Certified correlations of the spin-½ XX comb with a field along z

Each cell n ∈ ℤ has spins aₙ and bₙ of length ½ (ħ = 1), and

H = Σₙ [aˣₙaˣₙ₊₁ + aʸₙaʸₙ₊₁ + 0.75 (aˣₙbˣₙ + aʸₙbʸₙ) − aᶻₙ − bᶻₙ].

Bound the mean of O = aˣₙbˣₙ + aʸₙbʸₙ, averaged over n, in every ground state, and then other correlations.

Bounds are rounded outwards (lower ones down, upper ones up). Widths come from the printed bounds.

The spectrum of O runs from −0.5 to 0.5. A matrix-product state of bond dimension χ = 48 has energy at most U = −1.0142 per cell. A ground state of H is a trial state for H + tΣₙO, so if that operator's energy is at least L(t), then t⟨O⟩ ≥ L(t) − U.

For t = 1, that operator is the sum of the translates of

K = 0.52 (aˣ₁aˣ₂ + aʸ₁aʸ₂) + 0.48 (aˣ₂aˣ₃ + aʸ₂aʸ₃) + 0.9 (aˣ₁bˣ₁ + aʸ₁bʸ₁) + 0.85 (aˣ₂bˣ₂ + aʸ₂bʸ₂) − 0.36 aᶻ₁ − 0.58 aᶻ₂ − 0.06 aᶻ₃ − 0.52 bᶻ₁ − 0.48 bᶻ₂.

The lowest sectors of K begin at −1.179 for total Sᶻ = ½, −1.18605 for 3/2 and −1 for 5/2. So ⟨O⟩ ≥ (−1.187 + 1.0142)/1 ≥ −0.173.

For t = −0.5, take

K = aˣ₁aˣ₂ + aʸ₁aʸ₂ + 0.25 (aˣ₁bˣ₁ + aʸ₁bʸ₁) − 0.5 aᶻ₁ − 0.5 aᶻ₂ − bᶻ₁.

The sectors of K begin at 1 for total Sᶻ = −3/2, −0.092 for −½, −1.008 for ½ and −1 for 3/2. The lowest is a root of 128λ³ + 128λ² − 2λ − 1. So ⟨O⟩ ≤ (−1.008 + 1.0142)/(−0.5) ≤ −0.012.

Averaged over translations, any state's density matrix on the consecutive sites a₁, b₁, a₂, b₂, a₃, b₃, a₄, b₄ (written a₁…b₄) has equal marginals on its first and last six spins. Minimizing the energy over all such matrices, at round values of t picked with hindsight from the optimization below, gives:

t | L(t) | ⟨O⟩
−1 | −1.004 | ≤ −0.010
−0.5 | −1.004 | ≤ −0.020
−0.2 | −1.0177 | ≤ 0.018
0.2 | −1.0475 | ≥ −0.167
0.5 | −1.076 | ≥ −0.124
1 | −1.160 | ≥ −0.146

With t optimized for each side, and shown rounded, the interval closes as follows. Each row rests on separate certificates, which are not printed. Widths are fractions of the operator's spectral range.

best cluster tried of each length, by L(0) | L(0) | best t (lower, upper) | ⟨O⟩ | width | time
a₁b₁a₂ | −1.066 | 1.1019, −0.66989 | −0.281 to −0.020 | 26% | 0.03 s
a₁…b₂ | −1.063 | 1.87, −0.66976 | −0.234 to −0.020 | 21% | 0.05 s
a₁…a₃ | −1.044 | 1.07, −0.62 | −0.172 to −0.020 | 15% | 0.07 s
a₁…b₃ | −1.042 | 1.04, −0.62 | −0.155 to −0.020 | 14% | 0.1 s
a₁…a₄ | −1.033 | 0.62, −0.57 | −0.127 to −0.021 | 11% | 0.2 s
a₁…b₄ | −1.032 | 0.59, −0.57 | −0.120 to −0.021 | 9.9% | 0.5 s

Without any U, a₁…b₄ allows −0.5 to 0.5; with U = −1.0042 (χ = 1), −0.136 to −0.005.

The same method bounds other means. The last two columns, from the density matrix that gives L(0) and from the trial state, are uncertified.

operator | spectral range | proved on a₁…b₄ | width | at L(0) | trial state
aˣₙaˣₙ₊₁ + aʸₙaʸₙ₊₁ | 1 | −0.264 to −0.100 | 16% | −0.225 | −0.147
aˣₙbˣₙ + aʸₙbʸₙ | 1 | −0.120 to −0.021 | 9.9% | −0.075 | −0.054
aᶻₙ | 1 | 0.214 to 0.400 | 19% | 0.275 | 0.346
bᶻₙ | 1 | 0.430 to 0.499 | 6.9% | 0.475 | 0.481
aᶻₙbᶻₙ | 0.5 | 0.092 to 0.194 | 20% | 0.125 | 0.164
bᶻₙaᶻₙ₊₁ | 0.5 | 0.093 to 0.194 | 20% | 0.125 | 0.164
bˣₙaˣₙ₊₁ + bʸₙaʸₙ₊₁ | 1 | 0.021 to 0.118 | 9.7% | 0.075 | 0.052
aᶻₙaᶻₙ₊₁ | 0.5 | −0.026 to 0.150 | 35% | 0.025 | 0.098
bᶻₙbᶻₙ₊₁ | 0.5 | 0.180 to 0.249 | 14% | 0.225 | 0.231

The sign of ⟨aᶻₙaᶻₙ₊₁⟩ stays open.